Combining N-representability conditions on a budget: 6 electrons in 7 orbitals of the cation B=[OH+] with its B–O bond stretched to 1.85 Å

The cation BH₂O⁺ (SMILES B=[OH+]), with its B–O bond stretched from 1.19 to 1.85 Å. It lies along z. Bond lengths in Å: O–H4 0.97. We keep 6 electrons in 7 localized RHF/cc-pVDZ orbitals, and freeze the other 8. Filled in the mean field: 1 = σ(B–O–H4), 2 = px(O), 3 = py(O). Empty: 4 = py(B), 5 = σ*(B–O), 6 = outer px(O), 7 = outer py(O). Outer orbitals lie beyond the valence shells.

H = Σ h_pq E_pq + ½ Σ (pq|rs)(E_pq E_rs − δ_qr E_ps), where E_pq = a_p†a_q + b_p†b_q, and a and b annihilate up and down electrons. Our bounds are for this finite model, defined by these rounded integrals, with h_pq = h_qp, (pq|rs) = (qp|rs) = (rs|pq) and all others zero. Repulsion integrals under 5 were replaced by their mean field. All energies are in millihartree.
h11 = −3708, h22 = −3757, h33 = −3757, h44 = −2009, h55 = −2812, h66 = −2250, h77 = −2250, h15 = 666, h26 = 702, h34 = 452, h37 = 703, h47 = −351
(11|11) = 587, (11|22) = 564, (11|33) = 564, (11|44) = 324, (11|55) = 507, (11|66) = 503, (11|77) = 503, (22|22) = 702, (22|33) = 636, (22|44) = 292, (22|55) = 483, (22|66) = 613, (22|77) = 564, (33|33) = 702, (33|44) = 302, (33|55) = 483, (33|66) = 564, (33|77) = 614, (44|44) = 466, (44|55) = 423, (44|66) = 283, (44|77) = 293, (55|55) = 579, (55|66) = 443, (55|77) = 443, (66|66) = 568, (66|77) = 518, (77|77) = 568
(12|12) = 28, (13|13) = 28, (14|14) = 13, (15|15) = 133, (16|16) = 13, (17|17) = 13, (23|23) = 33, (25|25) = 22, (26|26) = 141, (27|27) = 16, (34|34) = 46, (35|35) = 22, (36|36) = 16, (37|37) = 141, (45|45) = 38, (47|47) = 28, (56|56) = 16, (57|57) = 17, (67|67) = 25
(11|15) = −105, (11|26) = −112, (11|34) = −69, (11|37) = −112, (11|47) = 61, (22|15) = −147, (22|26) = −175, (22|34) = −102, (22|37) = −157, (22|47) = 79, (33|15) = −147, (33|26) = −157, (33|34) = −118, (33|37) = −175, (33|47) = 89, (44|15) = 64, (44|26) = −23, (44|34) = 38, (44|37) = −24, (44|47) = −17, (55|15) = −11, (55|26) = −92, (55|34) = −19, (55|37) = −92, (55|47) = 39, (66|15) = −118, (66|26) = −145, (66|34) = −83, (66|37) = −134, (66|47) = 68, (77|15) = −119, (77|26) = −134, (77|34) = −94, (77|37) = −145, (77|47) = 76
(12|25) = −13, (12|56) = 13, (13|35) = −13, (13|45) = 16, (13|57) = 13, (14|17) = 6, (14|35) = 9, (14|45) = 19, (15|26) = 78, (15|34) = 63, (15|37) = 78, (15|47) = −37, (16|25) = 8, (17|35) = 8, (23|24) = −8, (23|27) = −9, (23|36) = −9, (23|46) = 5, (23|67) = 25, (24|67) = −5, (25|56) = −11, (26|34) = 46, (26|37) = 110, (26|47) = −37, (27|36) = 16, (27|67) = −5, (34|37) = 55, (34|47) = −29, (35|57) = −12, (36|67) = −5, (37|47) = −45, (45|57) = 12

What is the best lower bound on the energy E of the lowest singlet that we can find, if the conditions that we add to P, Q and G may cost 2000 in all? The variational 2-RDM (two-electron reduced density matrix) lower bound, or bootstrap, is a semidefinite program. Its unknowns are the one- and two-body moments (expectation values), and it minimizes ⟨H⟩ under conditions that the true state meets. The moments that it finds, the minimizer, need not be those of any state. They can be taken real, and averaged over spin rotations and the changes of orbitals' signs that leave H unchanged. We start with the sum rules ⟨N⟩ = 6, ⟨E_pq N⟩ = 6⟨E_pq⟩ and ⟨S²⟩ = 0, and with ⟨O†O⟩ ≥ 0 for every O that removes two electrons (the P condition), adds two (Q) or moves one (G).

For orbital 1, say, α1 = a1†a1, β1 = b1†b1, α1′ = 1 − α1, n1 = E11, m1 = 2 − n1, S1 is its spin, and z1 and s1 project on zero and single occupation. A configuration lists the number of electrons in each orbital. The upper bound comes from a trial state, here the lowest singlet eigenvector, at −13656.183. Its main configurations, with their weights rounded down, are 2220000 93.0%, 2211000 2.1%, 1211100 1.5%, 0220200 0.79%, 2202000 0.54%, 2110011 0.34%. Numbers are computed in floating point unless they are called proved. Proved bounds are rounded outwards. Unproved energies and gains can be off by 1 in their last digit, as we round them so that they add up. Working uses the printed numbers, an expectation value given without working uses the unrounded moments, and a 0 may be a small number rounded.

P, Q and G give −13659.899, which leaves a gap of 3.716. We show a few of the moments, rounded, in units of 10⁻⁴. We mostly pick ones that differ a lot from the trial state's, or that a test below depends on.
moment | meaning | trial state | minimizer
m3 | holes in py(O) | 677 | 776
n4 | electrons in py(B) | 541 | 644
z1 | σ(B–O–H4) empty | 87 | 97
m1n5 | holes in σ(B–O–H4) times electrons in σ*(B–O) | 551 | 612
m2n6 | holes in px(O) times electrons in outer px(O) | 183 | 209
S1·S5 | spin correlation of σ(B–O–H4) and σ*(B–O) | −147 | −163
E51 | an electron from σ(B–O–H4) to σ*(B–O) | −164 | −189
Against the trial state, the minimizer changes the terms of H that move no electrons by +8.93. Among the others, it saves most on moving an electron from σ(B–O–H4) to σ*(B–O) (−2.93), then two electrons from σ(B–O–H4) and py(O) to py(B) and σ*(B–O) (−2.25), then an electron from py(O) to py(B) (−1.85).
With K = n4 + n5 + n6 + n7 electrons excited, ⟨K(K − 1)⟩/⟨K⟩ would be 1 for double excitations alone. It is 0.90 in the trial state and 1.03 in the minimizer, whose excitations come in larger bunches.

Erdahl's T1 condition is ⟨O†O + OO†⟩ ≥ 0 for any sum O of products of three annihilators. The three-body terms cancel. T2 is like T1, but for products of a creator followed by two annihilators. The negative eigenvalues of the whole T1 matrix, over spin orbitals, add up to −473 in those units, with most weight on products of the orbitals 145 (10%), 236 (9%), 237 (8%) and 155 (7%). Those of T2 add up to −2318, led by 3†15 (5%), 5†37 (3%), 1†15 (3%) and 1†23 (2%).

To find the numbered tests, we scan thousands of simple inequalities at the minimizer, and pick a few that it breaks, favouring short ones with a large estimated gain.

(1) W = 8 S1·S5 + 3 S1·S3 vanishes unless σ(B–O–H4) has an unpaired electron. If only orbital 5 has one too, W ≥ −6, and if only 3 has, W ≥ −9/4. If both have, W is 11/4 in the quartet and −25/4 or ¾ in the doublets. So W ≥ −(25/4) s1.
⟨(25/4) s1 + 8 S1·S5 + 3 S1·S3⟩ = (25/4)(226) + 8(−163) + 3(−53) = −50.5, which is impossible. The trial state gives 20.7.

(2) X = α4 + α5 − α1′ takes integer values, so X(X − 1) ≥ 0.
⟨½X(X − 1)⟩ = ⟨α1′ − α1′α4 − α1′α5 + α4α5⟩ = 210 − 44 − 207 + 35 = −6, which is impossible. The trial state gives 1.2.

(3) X = α2′ + α3′ − α6 takes integer values, so X(X − 1) ≥ 0.
⟨½X(X − 1)⟩ = ⟨α6 + α2′α3′ − α2′α6 − α3′α6⟩ = 72 + 11 − 72 − 15 = −4, which is impossible. The trial state gives 0.6.

(4) This tests the amplitude for moving an electron from py(O) to py(B) with the T1 operators u = a1a4a5 and v = a1a3a5, writing (u,v) for ⟨u†v + vu†⟩.
(u,u) = ⟨α1α4α5 + α1′α4′α5′⟩ = ⟨α1′ − α1′α4 − α1′α5 + α4α5⟩ = 210 − 44 − 207 + 35 = −6, which is already impossible
(v,v) = ⟨α1α3α5 + α1′α3′α5′⟩ = ⟨α5 + α1′α3′ − α1′α5 − α3′α5⟩ = 220 + 50 − 207 − 50 = 13
(u,v) = ⟨−a4†a3α1′ + a4†a3α5⟩ = −(−32) + (−34) = −2
For O = 5u + v, (O,O) = 25(−6) + 13 + 10(−2) = −157, which is impossible. The trial state gives 32. Mixing in 157/189 ≈ 83% of the trial state would repair it, so alone it can close at most that much of the gap.

Three sets in braces give the orbitals for each of O's three factors. Doublet or quartet limits O to that spin. We can ask that a few orbitals have a positive reduced density matrix, with only the electron numbers and spins that the other orbitals can complete. Its higher moments are new unknowns, shared with any other condition on those orbitals.
A condition's cost is its number of Lagrange multipliers: one for an equation or inequality, and r(r + 1)/2 for each spin block with r rows, which makes 3724 for P, Q and G. Its least eigenvalue is that of its matrix at the current minimizer, in the moments' units, with a row for each distinct product of operators. Its gain is the rise in the bound when we add it and solve again. A density matrix has a row for each allowed state. Higher moments are chosen to make the least eigenvalue as large as possible, even where kept conditions share them.
These are the candidates, each tried on its own. Some come from the tests. The others are of types drawn at random, with any orbitals picked from many choices for a large estimated gain, at this minimizer or at the one with another candidate added.
condition | cost | least eigenvalue | gain
(a) (4) alone | 1 | – | 0.136
(b) (3) for every choice of orbitals | 35 | – | 0.099
(c) density matrix of {3,4,7} | 105 | −0.22 | 0.061
(d) T1 on {1,5}{3,5,7}{1,3,4,7} | 480 | −13 | 0.207
(e) density matrix of {1,2,3,5} | 902 | −0.46 | 0.436
(f) T2 on {1,3,4,5}†{3,5}{1,4,5} | 1200 | −19 | 0.353
(g) T2 on {1,3,5,7}†{1,3}{3,5,7} | 1200 | −17 | 0.306
(h) quartet T2 on {1,3,5,6,7}†{1,3,5,6}{2,3,5,6} | 1275 | −16 | 0.367

Do the gains add? We try some pairs.
conditions | cost | sum of their gains | gain together
(a) and (b) | 36 | 0.235 | 0.136
(a) and (d) | 481 | 0.343 | 0.207
(a) and (e) | 903 | 0.572 | 0.466
(b) and (d) | 515 | 0.306 | 0.207
(b) and (e) | 937 | 0.535 | 0.455
(c) and (f) | 1305 | 0.414 | 0.393
(c) and (h) | 1380 | 0.428 | 0.408
(d) and (g) | 1680 | 0.513 | 0.401
(d) and (h) | 1755 | 0.574 | 0.578
(e) and (g) | 2102 | 0.742 | 0.464
(f) and (g) | 2400 | 0.659 | 0.368
(f) and (h) | 2475 | 0.720 | 0.468
Of these pairs, (f) and (g) overlap most, by 0.291. (d) and (h) help each other most, by 0.004.

These are all the combinations that fit the budget and leave no room for another candidate.
conditions | cost | sum of their gains | gain together
(a), (b), (c), (d) and (e) | 1523 | 0.939 | 0.569
(a), (b), (c), (d) and (f) | 1821 | 0.856 | 0.462
(a), (b), (c), (d) and (g) | 1821 | 0.809 | 0.421
(a), (b), (c), (d) and (h) | 1896 | 0.870 | 0.603
We keep (a), (b), (c), (d) and (h). Adding up the separate gains would have chosen (a), (b), (c), (d) and (e), and lost 0.034.

The gap is now 3.113. What is still wrong with the minimizer?
moment | meaning | trial state | minimizer
m3 | holes in py(O) | 677 | 755
n4 | electrons in py(B) | 541 | 625
m1n5 | holes in σ(B–O–H4) times electrons in σ*(B–O) | 551 | 597
m3n4 | holes in py(O) times electrons in py(B) | 688 | 798
E51 | an electron from σ(B–O–H4) to σ*(B–O) | −164 | −188
Against the trial state, the minimizer changes the terms of H that move no electrons by +7.57. Among the others, it saves most on moving an electron from σ(B–O–H4) to σ*(B–O) (−2.07), then an electron from py(O) to py(B) (−1.50), then two electrons from σ(B–O–H4) and py(O) to py(B) and σ*(B–O) (−1.22).

The negative eigenvalues of T1 add up to −155, led by 155 (9%), 237 (8%), 226 (7%) and 337 (6%). Those of T2 add up to −1112, led by 5†26 (3%), 5†15 (3%), 5†37 (3%) and 7†37 (2%).

(5) This tests the amplitude for moving two electrons from py(O) and py(B) to σ(B–O–H4) and σ*(B–O) with the T1 operators u = a1a4a5, v = a1a5a7 and w = a3a4a7.
(u,u) = ⟨α1α4α5 + α1′α4′α5′⟩ = ⟨α1′ − α1′α4 − α1′α5 + α4α5⟩ = 208 − 40 − 202 + 35 = 1
(v,v) = ⟨α1α5α7 + α1′α5′α7′⟩ = ⟨α1′ − α1′α5 − α1′α7 + α5α7⟩ = 208 − 202 − 9 + 12 = 9
(w,w) = ⟨α3α4α7 + α3′α4′α7′⟩ = ⟨α3′ − α3′α4 − α3′α7 + α4α7⟩ = 378 − 305 − 68 + 1 = 6
(u,v) = ⟨a7†a4α1′ − a7†a4α5⟩ = 12 − 13 = −1
(u,w) = ⟨a3†a7†a5a1⟩ = −2
(v,w) = ⟨a1†a5†a4a3⟩ = −9
For O = u + v + w, (O,O) = 1 + 9 + 6 + 2(−1) + 2(−2) + 2(−9) = −8, which is impossible. The trial state gives 2.2.

T2′ extends T2 by letting each of its two squares add its own single annihilators, on any of the same orbitals, to O.
Leaving out each addition in turn would lose 0.000, 0.000, 0.025, 0.078 and 0.338. So (3) for every choice of orbitals, for one, could now be dropped. For comparison, P, Q and G would leave 2.333 with all of T1 at a cost of 6958, or 0.174 with all of T2′ at a cost of 74781.

For the conditions that we kept, the Lagrange multipliers write H as a constant plus terms with nonnegative expectation values (a sum-of-squares certificate, too long to print). Rounding them and the trial state, checking in exact arithmetic and rounding the result outwards proves −13659.297 ≤ E ≤ −13656.182.
Evaluating the certificate in the trial state shows where the remaining gap is, rounded so as to add up: 0.668 in P, 0.105 in Q, 1.910 in G, 0.076 in the density matrix of {3,4,7}, 0.168 in T1 on {1,5}{3,5,7}{1,3,4,7} and 0.186 in quartet T2 on {1,3,5,6,7}†{1,3,5,6}{2,3,5,6}. The other conditions have under 0.001 each.